Replacing the long-range repulsion in a 12-dot piece of the triangular lattice by a short-range lower bound

The dots, with one orbital each, lie on a triangular grid:

   1   2   3   4
 5       6       7
   8   9  10  11
        12

The 16 nearest-neighbour bonds are 1–2–3–4, 8–9–10–11, 1–5, 2–6, 3–6, 4–7, 5–8, 6–9, 6–10, 7–11, 9–12 and 10–12. The Hamiltonian is H = −t Σ hᵢⱼ + U Σ nᵢ↑nᵢ↓ + Σ Vᵢⱼnᵢnⱼ, where hᵢⱼ = Σσ (c†ᵢσ cⱼσ + h.c.) hops along a bond. Here t = 1 and U = 6, so energies are in units of t. The last sum has each pair of dots once. At r spacings apart, Vᵢⱼ is 2/r rounded to 0.01.

E₀ is the lowest energy of this finite extended Hubbard model with four electrons. How much of the repulsion can a short-range model keep, while staying below it as an operator?

Bounds are rounded outwards (lower ones down, upper ones up), and the uniform repulsion W is rounded down. Errors come from the printed numbers.

Up to one-body terms the repulsion is ½Σᵢⱼ Vᵢⱼnᵢnⱼ, with Vᵢᵢ = U. Some of its rows are:
dot 1: 6.00, 2.00, 1.00, 0.67, 2.00, 1.15, 0.55, 1.15, 1.00, 0.76, 0.58, 0.67
dot 2: 2.00, 6.00, 2.00, 1.00, 1.15, 2.00, 0.76, 1.00, 1.15, 1.00, 0.76, 0.76
dot 5: 2.00, 1.15, 0.76, 0.55, 6.00, 1.00, 0.50, 2.00, 1.15, 0.76, 0.55, 0.76
dot 6: 1.15, 2.00, 2.00, 1.15, 1.00, 6.00, 1.00, 1.15, 2.00, 2.00, 1.15, 1.15
dot 8: 1.15, 1.00, 0.76, 0.58, 2.00, 1.15, 0.55, 6.00, 2.00, 1.00, 0.67, 1.15
dot 9: 1.00, 1.15, 1.00, 0.76, 1.15, 2.00, 0.76, 2.00, 6.00, 2.00, 1.00, 2.00

Put xᵢ = nᵢ − ρᵢ, with ρ = (0.37, 0.27, 0.27, 0.37, 0.44, 0.3, 0.44, 0.21, 0.38, 0.38, 0.21, 0.36) rounded from the symmetry-averaged density of H's numerical ground state, so that Σxᵢ = 0; all eigenvalues below are on such neutral vectors. If V − W is positive semidefinite on them, dropping ½x·(V − W)x can only lower the energy. This is Onsager's argument, and it leaves the repulsion W and a one-body potential. The simpler model's ground state, tried in the full H, also gives an upper bound. A uniform on-site W can be as large as V's least eigenvalue, 3.232, whose charge pattern is (0.19, −0.23, −0.23, 0.19, −0.20, 0.56, −0.20, 0.21, −0.37, −0.37, 0.21, 0.25). With W = 3.23, the dropped term's mean in H's numerical ground state is spread over V's eigenvectors as follows.

eigenvalue v | ⟨x²⟩ along it | ½(v − 3.23)⟨x²⟩
3.232 | 0.3210 | 0.0003
3.279 | 0.3323 | 0.008
3.419 | 0.3141 | 0.030
3.666 | 0.3682 | 0.080
3.979 | 0.2793 | 0.105
4.094 | 0.3210 | 0.139
4.581 | 0.2562 | 0.173
5.191 | 0.2106 | 0.206
6.162 | 0.1322 | 0.194
7.402 | 0.1157 | 0.241
8.177 | 0.0737 | 0.182

A small semidefinite program then chooses, for each of three ranges, a W that is positive semidefinite on neutral vectors and makes that mean nearly least, and V − W ⪰ 0 is checked exactly after rounding. The table has one entry of each symmetry class where some W isn't 0.

dot or pair | V | W on-site | W up to one bond | W up to two bonds
1 | 6.00 | 3.34 | 4.93 | 4.85
2 | 6.00 | 3.21 | 4.24 | 4.94
5 | 6.00 | 3.39 | 4.51 | 4.75
6 | 6.00 | 2.90 | 4.27 | 4.83
8 | 6.00 | 3.23 | 4.15 | 4.82
9 | 6.00 | 3.16 | 4.64 | 4.94
12 | 6.00 | 3.91 | 4.79 | 5.25
1–2 | 2.00 | 0 | 0.77 | 0.95
1–5 | 2.00 | 0 | 0.84 | 0.87
2–3 | 2.00 | 0 | 0.45 | 1.08
2–6 | 2.00 | 0 | 0.42 | 0.95
5–8 | 2.00 | 0 | 0.54 | 0.85
6–9 | 2.00 | 0 | 0.69 | 0.94
8–9 | 2.00 | 0 | 0.62 | 0.94
9–10 | 2.00 | 0 | 0.81 | 1.09
9–12 | 2.00 | 0 | 0.82 | 1.17
1–3 | 1.00 | 0 | 0 | 0.18
1–6 | 1.15 | 0 | 0 | 0.16
1–8 | 1.15 | 0 | 0 | 0.09
2–5 | 1.15 | 0 | 0 | 0.10
2–9 | 1.15 | 0 | 0 | 0.14
2–10 | 1.00 | 0 | 0 | 0.11
5–9 | 1.15 | 0 | 0 | 0.09
6–8 | 1.15 | 0 | 0 | 0.14
6–12 | 1.15 | 0 | 0 | 0.26
8–10 | 1.00 | 0 | 0 | 0.19
8–12 | 1.15 | 0 | 0 | 0.36

Each interacting model's energy is certified by Cholesky factorization in every spin sector, in about 2.3 s. The best determinant found, with Sᶻ = 1, gives −2.182, which is 0.312 above the last row's upper bound. Errors are measured from that bound, as shares of this correlation energy.

W | largest eigenvalue of V − W | dropped term's mean in H's state | Σ⟨nᵢ↑nᵢ↓⟩ in the simpler model | E₀ ≥ | E₀ ≤ | lower bound's error
none (Hartree) | 8.18 | 5.758 | 0.37 | −9.000 | −0.848 | 2085%
uniform on-site | 4.95 | 1.358 | 0.10 | −4.001 | −2.302 | 483%
on-site | 4.86 | 1.270 | 0.10 | −3.915 | −2.293 | 455%
up to one bond | 2.62 | 0.327 | 0.07 | −2.845 | −2.466 | 113%
up to two bonds | 1.95 | 0.141 | 0.07 | −2.642 | −2.486 | 47%
all of V | 0.00 | 0.000 | 0.06 | −2.495 | −2.494 | –

Cutting V off in the fluctuations x, while keeping the one-body potential, isn't safe. Taking U alone or U and the bonds' Vᵢⱼ as W leaves least eigenvalues of −2.77 and −3.05 in V − W, and gives energies of about −0.170 and −2.260, both above E₀.